Two electrons in an oblate quantum dot

Two electrons in a trap with frequencies 1, 1 and 1.5 have the relative Hamiltonian H = p² + ¼[x² + y² + 2.25z²] + λ/r on ℝ³, in oscillator units, with λ = 2. E₁ ≤ E₂ ≤ … are its singlet levels that are even in z, with angular momentum 0 about that axis.

Bounds, including ρ, are rounded outwards (lower ones down, upper ones up). Gaps come from the printed numbers.

At λ = 0, the levels 1.5(i + ½) + (j + 1), with i even and j = 0, 2, …, begin with 1.75 at (0, 0), 3.75 at (0, 2), 4.75 at (2, 0), 5.75 at (0, 4) and 6.75 at (2, 2). The tangent 2/r ≥ 3/1.94 − r²/1.94³ takes 0.54784 off each squared trap frequency, leaving modes 1.30467 and 0.67243. So E₁ ≥ 2.871 from 1.54639 + 0.5 × 1.30467 + 1 × 0.67243 and E₂ ≥ 4.216 from 1.54639 + 0.5 × 1.30467 + 3 × 0.67243.

Trial functions are rᵏ Y(l, m = 0) exp(−0.3r²), with θ the angle from the z axis and |l| ≤ k ≤ D. H sends rᵏ to [l(l + 1) − k(k + 1)]rᵏ⁻² + λrᵏ⁻¹ + (1.2k + 1.8)rᵏ + (−0.11 + 0.3125 cos²θ)rᵏ⁺², and between l = 0, 2 and 4, cos²θ has diagonal 1/3, 11/21, 39/77 and couplings √(4/45) and √(16/245).

Levels rise with λ, and if Eₙ₊₁ ≥ ρ, a state with mean η < ρ and variance σ² proves Eₙ ≥ η − σ²/(ρ − η). So start from E₅ ≥ 6.75, and raise λ while the Ritz value of E₄ (D = 28) stays under that.
λ | Ritz values just below η | η − σ²/(ρ − η) | from here on
1.9 | 3.13, 4.83, 5.77 | 6.6978 − (1.2×10⁻¹⁹)/(6.75 − 6.6978) | E₄ ≥ 6.697

At λ = 2, take ρ = 6.697. On the lowest three Ritz vectors, each negative eigenvalue μ of H − ρ against (H − ρ)² gives one of Lehmann's lower bounds ρ + 1/μ, from E₃ down. E₁'s gap is relative to its Coulomb shift 1.45.
D | functions | E₃ | E₂ | E₁ | σ² for E₁ | gap | time
4 | 9 | [5.770, 5.824] | [4.863, 4.897] | [3.19673, 3.19702] | 0.00097 | 0.020% | 10 ms
6 | 16 | [5.8131, 5.8158] | [4.8843, 4.8858] | [3.1968672, 3.1968732] | 2.1×10⁻⁵ | 0.00041% | 10 ms
8 | 25 | [5.815399, 5.815487] | [4.885383, 4.885424] | [3.19687071, 3.19687083] | 3.9×10⁻⁷ | 8.3×10⁻⁶% | 20 ms
12 | 49 | [5.815478275, 5.815478327] | [4.885415500, 4.885415521] | [3.196870786, 3.196870787] | 1.1×10⁻¹⁰ | 6.9×10⁻⁸% | 30 ms
For E₁ alone, ρ = 4.216 would have served too. E₁'s trial state has weights 0.9594, 0.0398, 0.0008 in l = 0, 2, 4, and under 0.0001 in each other l.